The band edge of a layered potential

(a) A particle on the line has H = −d²/dx² + V (ħ²/2m = 1). V is periodic, and each period has layers of widths w = (1, 1/2, 1/4) and heights h = (0, 4, 3). Enclose the bottom E₀ of the spectrum.
(b) As in (a), with h = (0, 16, 3).

Bounds are rounded outwards (lower ones down, upper ones up), the free gap is rounded down, and the rank-one test's sum is rounded up. Percentages come from the rounded numbers as printed.

(a) The bottom belongs to a periodic function, and H ≥ V + W′ − W² for any W. The mean of V is μ = (2 + 3/4)/(7/4) = 11/7, an upper bound. With W′ = μ − V, W passes the interfaces at 0, 11/7, 5/14, 0 plus a constant, so centring it gives E₀ ≥ 11/7 − (11/14)² = 187/196 > 0.9540.

On one period −d²/dx² ≥ Δ(1 − |1⟩⟨1|), with Δ ≤ 4π²/(Σw)², the free gap, and |1⟩ the normalized constant. By Cauchy–Schwarz, H ≥ E if E < Δ and Σw/(h + Δ − E) ≤ Σw/Δ. Here 64π²/49 > 25/2 = Δ, and E = 21/16 passes the rank-one test: 16/179 + 8/243 + 4/227 ≤ 0.139929 ≤ 7/50. So E₀ ≥ 21/16 = 1.3125.

For an upper bound let g be periodic with mean zero and g″ = V − μ, so that ∫Vg = −∫g′². At depth t in each layer, the first-order correction is
  g = −3/224 + 3t/4 − 11t²/14: ∫g′² = 487/2352, ∫g² = 69/5120
  g = −11/224 − 23t/28 + 17t²/14: ∫g′² = 397/4704, ∫g² = 18787/1505280
  g = −5/32 + 11t/28 + 5t²/7: ∫g′² = 793/9408, ∫g² = 513/200704
In all ∫g′² = 505/1344, ∫g² = 12263/430080 and ∫(V − μ)g² = 4811/376320. So 1 + g gives E₀ ≤ 11/7 + (−505/1344 + 4811/376320)/(7/4 + 12263/430080) < 1.3674.

So 1.3125 ≤ E₀ ≤ 1.3674, a gap of 27% of the depth below V's mean (0.205). Numerically (uncertified) E₀ ≈ 1.36667. On the same scale the lower bounds 0.9540 and 1.3125 miss it by 201% and 26%, and the upper bounds 1.5715 and 1.3674 by 100% and 0.36%.

(b) The mean of V is μ = (8 + 3/4)/(7/4) = 5, an upper bound. With W′ = μ − V, W passes the interfaces at 0, 5, −1/2, 0 plus a constant, so centring it gives E₀ ≥ 5 − (11/4)² = −41/16 > −2.563, no better than min V.

Here 64π²/49 > 25/2 = Δ, and E = 13/5 passes the rank-one test: 10/99 + 5/259 + 5/258 ≤ 0.1397 ≤ 7/50. So E₀ ≥ 13/5 = 2.6.

At depth t in each layer, the first-order correction is
  g = 33/224 + 57t/28 − 5t²/2: ∫g′² = 5407/2352, ∫g² = 1167/7168
  g = −71/224 − 83t/28 + 11t²/2: ∫g′² = 6037/4704, ∫g² = 39901/215040
  g = −95/224 + 71t/28 − t²: ∫g′² = 12337/9408, ∫g² = 1563/143360
In all ∫g′² = 6577/1344, ∫g² = 22073/61440 and ∫(V − μ)g² = 64793/53760. So 1 + (2/3)g gives E₀ ≤ 5 + (−6577/1512 + 64793/120960)/(7/4 + 22073/138240) < 3.003.

So 2.600 ≤ E₀ ≤ 3.003, a gap of 20% of the depth below V's mean (2.02). Numerically (uncertified) E₀ ≈ 2.9813. On the same scale the lower bounds −2.563 and 2.600 miss it by 274% and 19%, and the upper bounds 5.000 and 3.003 by 100% and 1.1%.